Frustrating spins 1/2 and 5/2 on an edge-capped square

Sites 1, 3, 5 have spin s = 5/2; sites 2, 4 have spin s = 1/2. H = Σ J Sᵢ·Sⱼ over 6 bonds:
J = 2 on 1–5
J = 1 on 1–2, 1–4, 2–3, 3–4
J = x on 2–5
As x rises from 0, bound the first point x* at which the ground state's total spin changes.

Bounds are rounded outwards (lower ones down, upper ones up), and the intercepts and slopes of the states' lines are rounded up. Percentages come from the printed bounds.

Write H = A + xB. For x ≤ 0, Lieb–Mattis applies to the sublattices {1,3} and {2,4,5}, of spins 2×5/2 = 5 and 2×1/2 + 5/2 = 7/2, so S = 3/2. Let E be the lowest energy with S = 3/2, and F that of the other 8 sectors. Certified diagonalization (<0.1 s) gives, at x = 0:
S | multiplets | energy ≥ | slope ⟨B⟩ ≤
1/2 | 8 | −19.317 | 0.927
3/2 | 16 | −22.428 | 1.045
5/2 | 21 | −21.109 | 1.001
7/2 | 20 | −18.618 | 1.148
9/2 | 16 | −14.711 | 1.234
The 4 sectors left out have energy ≥ −9.271.

Split B into solvable pieces:
  S₂·S₅ ≥ −(1/2)×(5/2 + 1) = −1.75
So B ≥ −1.75. By Weyl, F ≥ −21.109 − 1.75x while E's state at x = 0 gives E ≤ −22.427 + 1.045x, so x* ≥ 1.318/2.795 ≥ 0.471.

E and F are concave, so they lie above their chords and below their states' lines ⟨A⟩ + x⟨B⟩. The spin holds while one of E's lines is under F's chords, and has changed once one of F's lines is under E's chords. A coarse scan first finds the spin changed at x = 3, so start there.
x = 3: E ≥ −22.728 with line −18.392 − 1.445x, and F ≥ −22.94 (S = 5/2) with line −17.946 − 1.664x.
  −22.427 + 1.045x minus F's chord is −1.318 at 0 and 3.648 at 3, so x* ≥ 3×1.318/4.966 ≥ 0.79.
  −17.946 − 1.664x minus E's chord is 4.482 at 0 and −0.21 at 3, so x* ≤ 3×4.482/4.692 ≤ 2.87.
x = 2: E ≥ −21.555 with line −20.091 − 0.731x, and F ≥ −21.351 (S = 5/2) with line −18.445 − 1.452x.
  −22.427 + 1.045x minus F's chord is −1.318 at 0 and 1.014 at 2, so x* ≥ 2×1.318/2.332 ≥ 1.13.
  −17.946 − 1.664x minus E's chord is 0.281 at 2 and −0.21 at 3, so x* ≤ 2 + 1×0.281/0.491 ≤ 2.58.
x = 1.5: E ≥ −21.373 with line −21.403 + 0.021x, and F ≥ −20.717 (S = 5/2) with line −19.217 − 0.999x.
  [0, 1.5] is safe: at worst, where two of E's lines meet at 1.024/1.024, −21.382 < −20.848.
  [1.5, 2] is safe: at worst, at 2, −21.553 < −21.351.
  −20.091 − 0.731x minus F's chord is −0.202 at 2 and 0.656 at 3, so x* ≥ 2 + 1×0.202/0.858 ≥ 2.23.
x = 2.5: E ≥ −22.055 with line −19.016 − 1.215x, and F ≥ −22.121 (S = 5/2) with line −18.111 − 1.603x.
  −19.016 − 1.215x minus F's chord is −0.095 at 2 and 0.0675 at 2.5, so x* ≥ 2 + 0.5×0.095/0.1625 ≥ 2.29.
  −18.111 − 1.603x minus E's chord is 0.238 at 2 and −0.0635 at 2.5, so x* ≤ 2 + 0.5×0.238/0.3015 ≤ 2.40.
x = 2.35: E ≥ −21.8807 with line −19.2854 − 1.1043x, and F ≥ −21.8825 (S = 5/2) with line −18.1861 − 1.5729x.
  −19.2854 − 1.1043x minus F's chord is −0.143 at 2 and 0.001995 at 2.35, so x* ≥ 2 + 0.35×0.143/0.144995 ≥ 2.3451.
  −18.1861 − 1.5729x minus E's chord is 0.2231 at 2 and −0.001715 at 2.35, so x* ≤ 2 + 0.35×0.2231/0.224815 ≤ 2.3474.

So 2.3451 ≤ x* ≤ 2.3474. The width is 0.098% of the lower end, and Weyl's bound reached 20% of that end. To first order in x, S = 1/2 would cross at (−19.317 + 22.428)/(1.045 − 0.927) ≈ 26.4. Classical spins start to cant near 1.18. Further diagonalization finds a ground state with S = 5/2 at x = 2.36, 3, 5 and 10.